Ground-state phase diagram of the hard-core lattice gas on the square-kagome lattice

The infinite square-kagome lattice has sites (−1,−1), (1,−1), (−1,1), (1,1) of type A and (3,0), (0,3) of type B, repeated with periods (6,0) and (0,6), with metric R² = x² + y². Each site has an occupation n = 0 or 1, and H = Σ V nᵢnⱼ − Σ μ nᵢ, counting each pair once, with couplings labelled by symmetry class. No two particles may form a pair of class 1, 2, 3 or 4.

class | R² | example | pairs per site
1 | 4 | (−1,1) to (1,1), A–A | 2/3
2 | 5 | (1,1) to (3,0), A–B | 4/3
3 | 8 | (−1,−1) to (1,1), A–A | 1/3
4 | 16 | (1,1) to (5,1), A–A | 2/3
5 | 17 | (1,1) to (−3,0), A–B | 4/3
7 | 20 | (1,−1) to (5,1), A–A | 2/3

Bound the ground-state energy per site, E₀, for all real V₅, V₇, μ_A and μ_B.

With spatial averages θ = ⟨n⟩ and P = ⟨nᵢnⱼ⟩, the energy per site is E = −(2/3)μ_A θ_A − (1/3)μ_B θ_B + (4/3)V₅P₅ + (2/3)V₇P₇. An inequality that holds in every state of a small cluster can be averaged over all the cluster's symmetry images. That makes it a linear constraint on these moments in any configuration, periodic or not. Below, a, b, c, … are the values on a cluster's sites, in order, and brackets give the classes of their pairs.

On the pair a (−3,0), b (1,1) [types BA; in class 5], L₁ = ⟨b(1−a)⟩ = θ_A − P₅ ≥ 0.
On (1,−1), (5,1) [types AA; in class 7], L₂ = ⟨b(1−a)⟩ = θ_A − P₇ ≥ 0.
On the triangle a (1,−1), b (−3,0), c (1,1) [types ABA; ac excluded; ab, bc in class 5], the integer N = a−b+c has ⟨N⟩ = 2θ_A − θ_B and ⟨N²⟩ = 2θ_A + θ_B − 4P₅, so N(N−1) ≥ 0 gives L₃ = θ_B − 2P₅ ≥ 0.
On a (1,−1), b (5,−1), c (3,0), d (1,1), e (5,1) [types AABAA; ab, ac, ad, bc, be, cd, ce, de excluded; ae, bd in 7], N = a+b+c+d+e has ⟨N⟩ = 4θ_A + θ_B and ⟨N²⟩ = 4θ_A + θ_B + 4P₇, so (N−1)(N−2) ≥ 0 gives L₄ = 1 − 4θ_A − θ_B + 2P₇ ≥ 0.
On a (−1,−1), b (1,−1), c (3,0), d (−1,1), e (1,1) [types AABAA; ab, ad, ae, bc, bd, be, ce, de excluded; ac, cd in 5], N = a+b+c+d+e has ⟨N⟩ = 4θ_A + θ_B and ⟨N²⟩ = 4θ_A + θ_B + 4P₅, so (N−1)(N−2) ≥ 0 gives L₅ = 1 − 4θ_A − θ_B + 2P₅ ≥ 0.

These, with the obvious P₅ ≥ 0 and P₇ ≥ 0, enclose a polytope with 6 vertices. As E is linear, its least value at a vertex bounds E₀ from below.

vertex | k with Lₖ = 0 | θ_A | θ_B | P₅ | P₇ | E
I | 3, 4, 5 | 1/4 | 0 | 0 | 0 | −μ_A/6
II | 1, 2, 4, 5 | 0 | 1 | 0 | 0 | −μ_B/3
III | 1, 2, 3 | 0 | 0 | 0 | 0 | 0
IV | 1, 2, 3, 4, 5 | 1/4 | 1/2 | 1/4 | 1/4 | (2V₅ + V₇ − μ_A − μ_B)/6
V | 2, 3, 5 | 1/4 | 0 | 0 | 1/4 | (V₇ − μ_A)/6
VI | 1, 3, 4 | 1/6 | 1/3 | 1/6 | 0 | (2V₅ − μ_A − μ_B)/9

Periodic structures realize these:
I: particles only where x − y ≡ 2 mod 3 (6-site cell).
II: vacancies on type A and particles on type B.
III: the empty lattice.
IV: particles only where x − y ≡ 2, 4, 9 mod 12 (12-site cell).
V: particles only where x − y ≡ 2, 4 mod 12 (12-site cell).
VI: particles only where x − y ≡ 2, 10, 15 mod 18 (18-site cell).

As all 6 are realized, the bound is always exact. A realized vertex is a ground state wherever no adjacent vertex (in brackets) is lower, for example:
IV: μ_B ≥ 2V₅ + V₇ (I), μ_A ≥ 2V₅ + V₇ + μ_B (II), μ_A + μ_B ≥ 2V₅ + V₇ (III), μ_B ≥ 2V₅ (V), μ_A + μ_B ≥ 2V₅ + 3V₇ (VI).
V: V₇ ≤ 0 (I), μ_A ≥ V₇ + 2μ_B (II), μ_A ≥ V₇ (III), 2V₅ ≥ μ_B (IV).
VI: 2μ_B ≥ 4V₅ + μ_A (I), μ_A ≥ 2V₅ + 2μ_B (II), μ_A + μ_B ≥ 2V₅ (III), 2V₅ + 3V₇ ≥ μ_A + μ_B (IV).

The last table starts from the box in which each moment has its own range, and admits the Lₖ by cluster size. It counts the region's vertices and those that a structure realizes. The searches whose results were kept took under 0.01 s, with candidate clusters and inequalities already listed.

inequalities | vertices | realized | relative volume
none | 16 | 2 | 922
up to 2 sites | 10 | 2 | 307
up to 3 sites | 10 | 2 | 110
up to 5 sites | 6 | 6 | 1.00